Handy–Bessis bounds for the well cosh 3x + 4 cosh x

A particle on the whole line has H = p² + V, with V = cosh 3x + 4 cosh x and ħ = 2m = 1. Bound the lowest level, E₀.

Bounds, including derived ones, are rounded outwards (lower ones down, upper ones up). Widths and widening factors come from the printed numbers.

In z = eˣ the potential is 0.5z³ + 2z + 2z⁻¹ + 0.5z⁻³, and a prime is d/dx = z d/dz. The lowest state has no node, so μₜ = ∫zᵗψ dx are the moments of a positive measure. For a test function h, (H − E)h = R with
  R = −h″ + (0.5z³ + 2z + 2z⁻¹ + 0.5z⁻³ − E)h.
At E = E₀, ∫Rψ dx = 0. Taking h = zᵗ for any integer t gives
  0.5μₜ₊₃ + 2μₜ₊₁ − [t² + E]μₜ + 2μₜ₋₁ + 0.5μₜ₋₃ = 0
With μ₀ = 1 and μ₋ₜ = μₜ, in terms of E, μ₁ and μ₂,
  μ₃ = E − 4μ₁
  μ₄ = −4 + 2μ₁ + 2Eμ₁ − 5μ₂
  μ₅ = −4E + 11μ₁ + 8μ₂ + 2Eμ₂
  μ₆ = 15 + 18E + 2E² − 80μ₁ − 16Eμ₁ + 16μ₂
  μ₇ = −128 + 4E + 35μ₁ + 68Eμ₁ + 4E²μ₁ − 192μ₂ − 18Eμ₂

Their Hankel matrix must be positive, also when weighted by z. Where that fails, some h has R > 0, which the integral above forbids at E₀. At E = 6.4,
  h = z² − 7z + 16 − 7z⁻¹ + z⁻²
  h″ = 4z² − 7z − 7z⁻¹ + 4z⁻²
  R = 0.5z⁵ − 3.5z⁴ + 10z³ − 27.9z² + 86.3z − 130.4 + 86.3z⁻¹ − 27.9z⁻² + 10z⁻³ − 3.5z⁻⁴ + 0.5z⁻⁵
R is positive for z > 0, with minimum 0.40 at z ≈ 1.00. As h > 0 too, the local energy E + R/h exceeds E, and E₀ > 6.4 (Barta).
At E = 7.9,
  h = z⁶ − 27z⁵ + 315z⁴ − 2063z³ + 8226z² − 20050z + 28100 − 20050z⁻¹ + 8226z⁻² − 2063z⁻³ + 315z⁻⁴ − 27z⁻⁵ + z⁻⁶
  h″ = 36z⁶ − 675z⁵ + 5040z⁴ − 18567z³ + 32904z² − 20050z − 20050z⁻¹ + 32904z⁻² − 18567z⁻³ + 5040z⁻⁴ − 675z⁻⁵ + 36z⁻⁶
  R = 0.5z⁹ − 13.5z⁸ + 159.5z⁷ − 1129.4z⁶ + 5633.3z⁵ − 21733.5z⁴ + 65997.2z³ − 152153.9z² + 255367.5z − 304253 + 255367.5z⁻¹ − 152153.9z⁻² + 65997.2z⁻³ − 21733.5z⁻⁴ + 5633.3z⁻⁵ − 1129.4z⁻⁶ + 159.5z⁻⁷ − 13.5z⁻⁸ + 0.5z⁻⁹
R is positive for z > 0, with minimum 2.4 at z ≈ 1.00. Also h > 0, so E₀ > 7.9.
At E = 9,
  h = z³ − 11z² + 45z − 76.4 + 45z⁻¹ − 11z⁻² + z⁻³
  h″ = 9z³ − 44z² + 45z + 45z⁻¹ − 44z⁻² + 9z⁻³
  R = 0.5z⁶ − 5.5z⁵ + 24.5z⁴ − 78.2z³ + 257.5z² − 630.3z + 868.6 − 630.3z⁻¹ + 257.5z⁻² − 78.2z⁻³ + 24.5z⁻⁴ − 5.5z⁻⁵ + 0.5z⁻⁶
R is positive for z > 0, with minimum 0.52 at z ≈ 0.558 and 1.79. Here h changes sign at z ≈ 0.359 and 2.79. Kept only where h < 0, so that hR < 0, the test function is a trial state of energy below E, so E₀ < 9.
At E = 8.02,
  h = z⁵ − 20z⁴ + 170z³ − 783z² + 2064z − 2976 + 2064z⁻¹ − 783z⁻² + 170z⁻³ − 20z⁻⁴ + z⁻⁵
  h″ = 25z⁵ − 320z⁴ + 1530z³ − 3132z² + 2064z + 2064z⁻¹ − 3132z⁻² + 1530z⁻³ − 320z⁻⁴ + 25z⁻⁵
  R = 0.5z⁸ − 10z⁷ + 87z⁶ − 464.52z⁵ + 1854.4z⁴ − 5987.4z³ + 14912.16z² − 26536.78z + 32293.52 − 26536.78z⁻¹ + 14912.16z⁻² − 5987.4z⁻³ + 1854.4z⁻⁴ − 464.52z⁻⁵ + 87z⁻⁶ − 10z⁻⁷ + 0.5z⁻⁸
R is positive for z > 0, with minimum 1.2 at z ≈ 0.671 and 1.49. Here h changes sign at z ≈ 0.278 and 3.59, so E₀ < 8.02.
The table has the best bounds found as more moments are used, each with an exactly checked h. Diagonalization guides the search for E. The interval's width is relative to the first excitation energy, E₁ − E₀ ≈ 6.49.

moments | matrix size | E₀ | width | seconds
z⁻³ to z³ | 4 | ≥ 4.9 | — | 0.02
z⁻⁴ to z⁴ | 5 | ≥ 4.9 | — | 0.02
z⁻⁵ to z⁵ | 6 | ≥ 6.8 | — | 0.02
z⁻⁶ to z⁶ | 7 | [6.8, 8.8] | 0.31 | 0.03
z⁻⁷ to z⁷ | 8 | [7.73, 8.8] | 0.16 | 0.04
z⁻⁸ to z⁸ | 9 | [7.73, 8.00] | 0.042 | 0.04
z⁻¹⁰ to z¹⁰ | 11 | [7.909, 7.9320] | 0.0035 | 0.06
z⁻¹² to z¹² | 13 | [7.9256, 7.92741] | 2.8×10⁻⁴ | 0.1
z⁻¹⁴ to z¹⁴ | 15 | [7.92683, 7.92704] | 3.2×10⁻⁵ | 0.2
z⁻¹⁶ to z¹⁶ | 17 | [7.926962, 7.926992] | 4.6×10⁻⁶ | 0.2

With moments from z⁻⁸ to z⁸: leaving out the matrix weighted by z widens the interval to [7.47, 8.00], by a factor of 2.0.

Let E* be the lowest level for V = cosh 3x + 2 cosh x. With test functions h,
  R = −h″ + (0.5z³ + z + z⁻¹ + 0.5z⁻³ − E)h
  0.5μₜ₊₃ + μₜ₊₁ − [t² + E]μₜ + μₜ₋₁ + 0.5μₜ₋₃ = 0
  μ₃ = E − 2μ₁
  μ₄ = −2 + 2μ₁ + 2Eμ₁ − 3μ₂
  μ₅ = −2E + μ₁ + 8μ₂ + 2Eμ₂
At E = 5.55,
  h = z⁴ − 16z³ + 103z² − 329z + 517 − 329z⁻¹ + 103z⁻² − 16z⁻³ + z⁻⁴
  h″ = 16z⁴ − 144z³ + 412z² − 329z − 329z⁻¹ + 412z⁻² − 144z⁻³ + 16z⁻⁴
  R = 0.5z⁷ − 8z⁶ + 52.5z⁵ − 202.05z⁴ + 595.3z³ − 1493.15z² + 2826.95z − 3543.35 + 2826.95z⁻¹ − 1493.15z⁻² + 595.3z⁻³ − 202.05z⁻⁴ + 52.5z⁻⁵ − 8z⁻⁶ + 0.5z⁻⁷
R is positive for z > 0, with minimum 0.75 at z ≈ 1.00. Also h > 0, so E* > 5.55.
At E = 5.83,
  h = z⁵ − 22z⁴ + 203z³ − 1002z² + 2786z − 4131 + 2786z⁻¹ − 1002z⁻² + 203z⁻³ − 22z⁻⁴ + z⁻⁵
  h″ = 25z⁵ − 352z⁴ + 1827z³ − 4008z² + 2786z + 2786z⁻¹ − 4008z⁻² + 1827z⁻³ − 352z⁻⁴ + 25z⁻⁵
  R = 0.5z⁸ − 11z⁷ + 102.5z⁶ − 553.83z⁵ + 2077.26z⁴ − 6099.99z³ + 14232.16z² − 24673.38z + 29858.73 − 24673.38z⁻¹ + 14232.16z⁻² − 6099.99z⁻³ + 2077.26z⁻⁴ − 553.83z⁻⁵ + 102.5z⁻⁶ − 11z⁻⁷ + 0.5z⁻⁸
R is positive for z > 0, with minimum 1.2 at z ≈ 0.648 and 1.54. Here h changes sign at z ≈ 0.257 and 3.89, so E* < 5.83.
Moments from z⁻¹⁶ to z¹⁶ put E* in [5.764149, 5.7641649], and E* − E₀ in [−2.1628430, −2.1627971].